Weighted clusters for the spin-1/2 Heisenberg model on a six-coordinated tetragonal net, J = (0.5, 0.5, 1)

Spins 1/2 sit on an infinite six-coordinated tetragonal net. Its 3D cell has four sites (A1 to A4), and A4(0,0,−1) is A4 shifted by (0,0,−1) cells. Each cell's twelve bonds form three symmetry classes:
class 1, J₁ = 0.5: A1–A4, A1–A4(0,0,−1), A2–A3, A2–A3(0,0,−1) (making chains)
class 2, J₂ = 0.5: A1–A2, A1–A3(0,−1,0), A2–A4(−1,0,−1), A3–A4(−1,1,0) (making chains)
class 3, J₃ = 1: A1–A2(0,−1,1), A1–A3(1,−1,−1), A2–A4, A3–A4(−1,0,−1) (making chains)
H = Σ J Sᵢ·Sⱼ counts each bond once, with ħ = 1. Bound the ground-state energy per site, e.

Bounds are rounded outwards (lower ones down, upper ones up). Gaps and percentages come from the printed numbers.

Let c₁, c₂, c₃ be the means of ⟨S·S⟩ over each class. Then e = 0.5 c₁ + 0.5 c₂ + c₃. Adding angular momenta shows 2c₃ ≥ −1 on a two-arm star (A1, A2(0,−1,1), A3(1,−1,−1)) and c₁ + c₂ + c₃ ≥ −3/4 on a triangle (A1, A2, A4). Multiplying by 0.25 and 0.5 and summing gives e ≥ −0.6250.

Any state bounds e from above. These repeat a unit along the given cell vectors, perhaps with commuting or disjoint gates on top, so that interval arithmetic can evaluate them on the infinite lattice.
optimized unit | repeated by | e ≤
twelve unentangled spins | (1,0,0) (0,3,0) (0,0,1) | −0.2714
twelve spins with 36 commuting gates exp(−iθSᶻSᶻ), one a bond, in local axes | (1,0,0) (0,3,0) (0,0,1) | −0.4154
one 16-site cluster | (1,1,−2) (1,0,1) (0,1,1) | −0.4319
one 16-site cluster joined by four 4-site gates | (1,1,−2) (1,0,1) (0,1,1) | −0.4406

For Anderson's cluster bound, spread one cell's total couplings, 2 for c₁, 2 for c₂ and 4 for c₃, over the matching terms in a cluster, to make an operator W. Averaged over its symmetry copies, ⟨W⟩ = 4e in the ground state, so e ≥ λ/4 for its lowest eigenvalue λ. The weights can be tuned, and other terms added with weights that cancel over equivalent places, since neither changes that average. These are five of 46 clusters tried with tuned weights, each the best trade-off of bound and simplicity in its size range, except V, picked as a weaker contrast:
I, A1 with four of its six neighbours: A1, A3(0,−1,0), A2(0,−1,1), A4(0,0,−1), A3(1,−1,−1)
II, A1 with its six neighbours and one further site: A1, A4, A2, A3(0,−1,0), A2(0,−1,1), A4(0,0,−1), A3(1,−1,−1), A4(−1,0,0)
III, A1 with its six neighbours and four further sites: A1, A4, A2, A3(0,−1,0), A2(0,−1,1), A4(0,0,−1), A3(1,−1,−1), A3(1,−1,0), A1(0,0,1), A2(0,−1,0), A1(0,0,−1)
IV, a class-1 bond with its nine neighbours and two further sites: A1, A4, A1(0,0,1), A3(1,−1,0), A2, A3(0,−1,0), A2(0,−1,1), A4(0,0,−1), A3(1,−1,−1), A2(1,0,1), A3(1,0,1), A3(1,0,0), A2(1,0,0)
V, a pentagon with eight of its 15 neighbours: A1, A2, A3(0,0,−1), A2(0,0,−1), A4(0,0,−1), A1(0,0,−1), A1(0,1,−1), A4, A4(−1,0,−1), A3, A4(−1,0,−2), A3(1,−1,−1), A2(1,0,0)

The table has certified lower bounds on e, with the number of free weights in brackets. The gap is from a row's best bound to the best trial state's energy, relative to that energy's magnitude, 0.4406.
cluster | sites | bonds by class | equal weights | tuned weights | added pair terms | added four-site terms | gap | seconds
I | 5 | 2+2+2 | −0.6103 | −0.5462 (3) | none free | none free | 24% | <0.1
II | 8 | 3+4+3 | −0.7181 | −0.5363 (7) | −0.5354 (9) | −0.5350 (12) | 21% | 0.1
III | 11 | 6+4+5 | −0.7276 | −0.5363 (12) | −0.5339 (31) | not run | 21% | 2
IV | 13 | 7+6+6 | −0.6401 | −0.5319 (16) | −0.5296 (49) | not run | 20% | 25
V | 13 | 6+7+6 | −0.6835 | −0.5361 (16) | −0.5315 (45) | not run | 21% | 25
On IV, tuned weights close 54% of the gap from −0.6401 and added pair terms 1.2%.

Number the sites of II from 1 to 8. Each row's terms share its weight evenly.
for | terms | equal weight | mean in a ground state of that W | tuned weight
c₁ | 1–2 | 2/3 | −0.030 | 0.7
c₁ | 1–6 | 2/3 | 0.208 | 0.85
c₁ | 4–5 | 2/3 | −0.167 | 0.45
c₂ | 1–3 | 0.5 | 0.029 | 0.7
c₂ | 1–4 | 0.5 | 0.062 | 0.85
c₂ | 4–8 | 0.5 | −0.694 | 0
c₂ | 6–7 | 0.5 | −0.580 | 0.45
c₃ | 1–5 | 4/3 | −0.589 | 1.87
c₃ | 1–7 | 4/3 | −0.378 | 1.87
c₃ | 2–3 | 4/3 | −0.749 | 0.26
Equal weights let c₂ be −0.694 on 4–8 but 0.062 on the equivalent 1–4. Tuning gives these two terms the weights 0 and 0.85, and both means become −0.067 in a mixture of the tuned W's lowest states. For total Sᶻ = 0, 1, 2, 3, 4, W's lowest levels are −2.1456, −2.1456, −2.1452, −2.1430, 2.0000. With these rounded weights, interval Cholesky factorization proves W ≥ −2.1457, so e ≥ −0.5365. The table's −0.5363 comes from a separate certificate, with the weights tuned to seven decimals.

The best lower bound is the table's entry for IV with added pair terms, whose certificate isn't printed. So −0.5296 ≤ e ≤ −0.4406, which is 0.1692 to 0.2582 below the unentangled state's −0.2714. Diagonalizing 16 sites with periods (1,1,0) (1,−1,0) (0,0,2) gives an uncertified −0.4693.
uncertified mean | optimum of cluster IV | best trial state | difference × coefficient in e
c₁ | −0.0524 | 0.0465 | 0.0495
c₂ | −0.0656 | −0.0599 | 0.0029
c₃ | −0.4705 | −0.4340 | 0.0365
The last column adds up to 0.0889, which differs from cluster IV's gap of 0.0890 owing to rounding.

Retuning cluster IV, without added terms, at other values of J₁ gives these bounds, beside its uncertified means:
J₁ | e ≥ | c₁ | c₂ | c₃
−0.1 | −0.5825 | 0.17 | −0.24 | −0.44
0.1 | −0.5515 | 0.13 | −0.21 | −0.46
0.3 | −0.5318 | 0.06 | −0.15 | −0.47
0.7 | −0.5545 | −0.18 | 0.02 | −0.44
0.9 | −0.6024 | −0.30 | 0.10 | −0.38
1.3 | −0.7488 | −0.41 | 0.15 | −0.29
Used as a trial state at another J₁, the original ground state has energy e + (c₁)(J₁ − 0.5), which can't be below that row's bound. Since e ≤ −0.4406, J₁ = 1.3 gives c₁ ≥ (−0.7488 + 0.4406)/0.8 ≥ −0.386 and J₁ = −0.1 gives c₁ ≤ (−0.5825 + 0.4406)/(−0.6) ≤ 0.237.